Relaxation rate of a facilitated spin chain with a softened constraint

In equilibrium the sites of an infinite chain independently hold 0 or 1, with probabilities 1/2 and 1/2. Site i is redrawn at rate 1 if at least one of the sets {i − 1, i + 3} and {i + 1, i + 2} holds only 1's, and at rate 1/20 otherwise. Bound the generator's gap Δ.

All bounds are rounded outwards (lower ones down, upper ones up). The percentage width comes from the printed bounds, as does the percentage after “at least”, which is rounded down.

Minus the generator is H = Σhᵢ, where hᵢ = g(1 − average over site i), and the rate g depends on the context, which is written with a dot for that site. Comparison with independent sites gives Δ ≥ 1/20.

On 2 free sites (in parentheses) between fixed ones, the slowest blocks of H are
0(00,01,10,11)000 (and 2 more with this spectrum): [[2,−1,−1,0], [−1,2,0,−1], [−1,0,2,−1], [0,−1,−1,2]]/40, eigenvalues 0, 1/20 (×2), 1/10
0(00,01,10,11)001 (and 4 more with this spectrum): [[2,−1,−1,0], [−1,2,0,−1], [−1,0,21,−20], [0,−1,−20,21]]/40, characteristic polynomial x(20x − 1)(800x² − 880x + 61), eigenvalues 0, 1/20, (22 − √362)/40, (22 + √362)/40
0(00,01,10,11)101 (and 1 more with this spectrum): [[2,−1,−1,0], [−1,21,0,−20], [−1,0,21,−20], [0,−20,−20,40]]/40, characteristic polynomial x(40x − 21)(40x² − 63x + 4), eigenvalues 0, (63 − √3329)/80, 21/40, (63 + √3329)/80
1(00,01,10,11)010: [[21,−1,−20,0], [−1,21,0,−20], [−20,0,21,−1], [0,−20,−1,21]]/40, eigenvalues 0, 1/20, 1, 21/20

On 3 free sites, the slowest blocks of H are
0(000,001,010,011,100,101,110,111)000 (and 1 more with this spectrum): [[3,−1,−1,0,−1,0,0,0], [−1,3,0,−1,0,−1,0,0], [−1,0,3,−1,0,0,−1,0], [0,−1,−1,22,0,0,0,−20], [−1,0,0,0,3,−1,−1,0], [0,−1,0,0,−1,3,0,−1], [0,0,−1,0,−1,0,3,−1], [0,0,0,−20,0,−1,−1,22]]/40, characteristic polynomial x(20x − 1)²(10x − 1)²(3200x³ − 4000x² + 696x − 29), eigenvalues 0, 1/20 (×2), 0.0640, 1/10 (×2), 0.135, …
0(000,001,010,011,100,101,110,111)001 (and 2 more with this spectrum): [[3,−1,−1,0,−1,0,0,0], [−1,3,0,−1,0,−1,0,0], [−1,0,22,−20,0,0,−1,0], [0,−1,−20,41,0,0,0,−20], [−1,0,0,0,3,−1,−1,0], [0,−1,0,0,−1,3,0,−1], [0,0,−1,0,−1,0,22,−20], [0,0,0,−20,0,−1,−20,41]]/40, eigenvalues 0, 1/20, 0.0731, (22 − √362)/40, 0.124, …

Upper bounds. A test function Σₓe^(ikx)uₓ gives Δ ≤ f/S, its Dirichlet form over its variance, per site. Below, [w] is 1 where the string w occurs and 0 elsewhere. For u = [0000] at k = 0, f sums probability × rate × |change|² over one direction of each move that contributes: 000(1→0)000 1/128 × 1/40 × 16; 000(1→0)001 1/128 × 1/40 × 9; 000(1→0)01 1/64 × 1/40 × 4; 000(1→0)10 1/64 × 1/40 × 1; 000(1→0)11 1/64 × 1/2 × 1; 100(1→0)000 1/128 × 1/40 × 9; 100(1→0)001 1/128 × 1/40 × 4; 100(1→0)01 1/64 × 1/40 × 1; 10(1→0)000 1/64 × 1/40 × 4; 10(1→0)001 1/64 × 1/40 × 1; 1(1→0)000 1/32 × 1/40 × 1. S is the Fourier sum of the covariances at all distances. The best few distinct bounds from each length of string, with k the best multiple of π/2 or π/3 for each u:
u | mean | covariance at distance 0, 1, … | k | S | f | Δ ≤
[0] | 1/2 | 1/4 | 0 | 1/4 | 149/1280 | 149/320
[00] | 1/4 | 3/16, 1/16 | 0 | 5/16 | 5/64 | 1/4
[01] | 1/4 | 3/16, −1/16 | π | 5/16 | 233/1280 | 233/400
[000] | 1/8 | 7/64, 3/64, 1/64 | 0 | 15/64 | 3/64 | 1/5
[010] | 1/8 | 7/64, −1/64, 1/64 | π | 11/64 | 199/2560 | 199/440
[0000] | 1/16 | 15/256, 7/256, 3/256, 1/256 | 0 | 37/256 | 13/640 | 26/185
[00000] | 1/32 | 31/1024, 15/1024, 7/1024, 3/1024, … | 0 | 83/1024 | 127/10240 | 127/830
[000000] | 1/64 | 63/4096, 31/4096, 15/4096, 7/4096, … | 0 | 177/4096 | 301/40960 | 0.171
Optimizing u on 2, 3, 7, 9 sites (2, 4, 64, 256 parameters, 0.6 s) gives Δ ≤ 0.243, 0.193, 0.119, 0.117 at k = 0.

Lower bounds. Let εₘ be the least nonzero level of m consecutive terms with the worst fixed boundary. Terms more than 3 apart commute, so their products are ≥ 0, and ‖h‖ ≤ 1. Squaring the block and adding its translates, as Knabe did, then gives Δ ≥ (mεₘ − 3²)/(m − 3), which no length below makes positive. More flexibly, a semidefinite program makes Σᵢⱼhᵢhⱼ/(m − |i − j|) − γΣhᵢ/m + Y⊗1 − 1⊗Y ≥ 0 on the block, where Y acts on the excited states of m − 1 terms, within each class of strings that they connect. Over all translates Y cancels and only distant products are missing, so H² ≥ γH and Δ ≥ γ.
m | largest matrix | εₘ ≥ | that boundary | unknowns in Y | γ | seconds
4 | 16 | 1/20 | 0…000 | 448 | fails (≈ −0.081) | 0.1
5 | 32 | 1/20 | 0…000 | 1920 | 0.0284 | 2
6 | 64 | 1/20 | 0…000 | 7936 | 0.103 | 93
7 | 128 | 0.049999 | 0…000 | – | not run | 0.2
8 | 256 | 0.049999 | 0…000 | – | not run | 0.7

What mattered at m = 5. Each version of that inequality is limited by a worst block state (uncertified), whose products at distance 0, 1, … add up to about the best γ, in units of its energy. With Y = 0 it has 13, 41, 20, 2, 24% of its energy on successive terms (averaged over degenerate states), whereas Y forces equal shares.
version | % of its energy in the leading contexts | products by distance | γ
Y = 0 | 0·111: 19, 1·001: 15, 1·011: 13, 1·111: 11, the rest: 42 | 0.793, −0.094, −0.284, −0.691, 0.036 | none
no products beyond distance 3 | 1·011: 11, 0·111: 11, 1·001: 10, 0·110: 9, the rest: 59 | 0.604, −0.046, −0.266, −0.313 | none
full | 1·001: 11, 0·111: 11, 0·110: 10, 1·011: 10, the rest: 58 | 0.5612, −0.0358, −0.2610, −0.2636, 0.0276 | 0.0284

So 0.103 ≤ Δ ≤ 0.117, a width of 12% of the upper bound. The level ε₈ ≤ 0.050001, with ≈0, ≈0, ≈0, ≈0, ≈0, ≈0, 40, 60% of its energy on successive terms (averaged over its degenerate states), lies at least 51% below Δ: the ends put it inside the bulk gap.